Quantum bond vibrations in a C₈H₈²⁺ skeleton with one four-membered ring

In a Su–Schrieffer–Heeger model without Coulomb terms, 6 π electrons in all, each of spin ½, move on 8 carbon atoms, bonded along 1–2–3–4–5–6–3, 5–7–8. The one-electron matrix h has −t on each of the 8 bonds, and each t is the coordinate of its own untruncated oscillator, with the potential (t − 1)²/κ and the quantum ω. In units of an unstrained bond's hopping, κ = 0.5 and ω = 0.1. Enclose the ground energy E, counted from the free oscillators' zero-point energy.

Bounds are rounded outwards (lower ones down, upper ones up), and both terms of a bond's energy are rounded so as to lower it. The tables' gaps come from the printed numbers.

At t = 1, det(x + h) = x²(x² − 2)(x⁴ − 6x² + 4). The occupied Hückel levels are −2.288, −1.414, −0.874, which before rounding give −9.153. A Lewis structure that doubles 1–2, 3–6, 4–5, at t = 1.5, gives E ≤ −3·2.5 = −7.5.

At any geometry the electrons' energy is at least −tr|X| − 2μ, with X = h − μ, and tr|X| ≤ tr(A + XA⁻¹X)/2 for every matrix A > 0. That is quadratic in the t's, so H lies above a set of softened harmonic oscillators. For μ = 0 and a diagonal A, each atom adds −A/2. A bond gains −ct², with c the mean of 1/A on its two atoms, and its ground energy is −c/(1 − κc) + (ω/2)(√(1 − κc) − 1).
A = 1.9, as in McClelland's bound, gives E ≥ −8·0.95 − 8(0.7143 + 0.0071) = −13.3712. Better, take A = 1.4 on the two atoms with one bond, 1.9 on the four atoms with two bonds and 2.3 on the two atoms with three bonds:
two bonds of type 1–2: c = 165/266, 1 − κc = 367/532, energy −0.8992 − 0.0085
six bonds of type 2–3: c = 210/437, 1 − κc = 332/437, energy −0.6326 − 0.0065
So E ≥ −(2·1.4 + 4·1.9 + 2·2.3)/2 − 2·0.9077 − 6·0.6391 = −13.15.

From above, relaxing the bonds to t = 1 + κp, with p the bond order, moves the levels to −2.86, −1.89, −1.24, at an elastic cost of 1.413. From the unrounded levels, that determinant gives E ≤ −10.558, and mixing in states with one phonon and one electron–hole pair gives E ≤ −10.581 (20 ms). The unrounded levels' HOMO–LUMO gap goes from 0.874 to 1.236. The tables give upper minus lower bound relative to the upper bound's gain over Hückel, here 1.428. The choice A = |X|, with μ at the Fermi level, makes the inequality exact at one geometry. At the relaxed one its diagonal is 1.35, 1.81, 1.95, 1.49, 1.95, 1.49, 1.81, 1.35. The first two rows are worked above, and each later bound is a separate certificate with a full matrix A.
A | E ≥ | gap
a number | −13.3712 | 195%
by number of bonds | −13.15 | 180%
|X| with every t ≈ 1.29 | −10.743 | 11%
|X| at the relaxed geometry | −10.663 | 5.7%
optimized (30 ms) | −10.657 | 5.3%

At the relaxed geometry the comparison potential touches the true one and is convex, so for classical nuclei that geometry is the global minimum (to 10⁻⁶ in energy). The optimized A leaves frequencies of 0.65, 0.70, 0.70, 0.75, 0.75, 0.79, 0.84, 0.88 times ω. Against the determinant it loses 0.099, 1.5% of that in the potential's minimum and 98.5% in zero-point energy, while the phonon admixture gains 0.023. Uncertified:
bonds | Hückel p | relaxed t | mean t in the lower bound
1–2, 7–8 | 0.83 | 1.43 | 1.42
2–3, 5–7 | 0.51 | 1.24 | 1.24
3–4, 3–6, 4–5, 5–6 | 0.47 | 1.24 | 1.24

one change | range of relaxed t | E ≥, relaxed A | E ≥, optimized A | E ≤ | gap
ω = 0.03 | as above | −10.590 | −10.589 | −10.565 | 1.7%
ω = 0.3 | as above | −10.871 | −10.846 | −10.619 | 15%
ω = 0.5 | as above | −11.079 | −11.025 | −10.651 | 25%
ω = 1 | as above | −11.599 | −11.444 | −10.713 | 47%
κ = 0.1 | 1.05 to 1.08 | −9.456 | −9.456 | −9.438 | 6.3%
κ = 0.2 | 1.10 to 1.17 | −9.759 | −9.757 | −9.723 | 6.0%
κ = 0.3 | 1.14 to 1.25 | −10.060 | −10.058 | −10.009 | 5.7%
κ = 1.2 | 1.53 to 2.06 | unstable | −12.756 | −12.589 | 4.9%
κ = 1.5 | 1.63 to 2.34 | unstable | −13.664 | −13.453 | 4.9%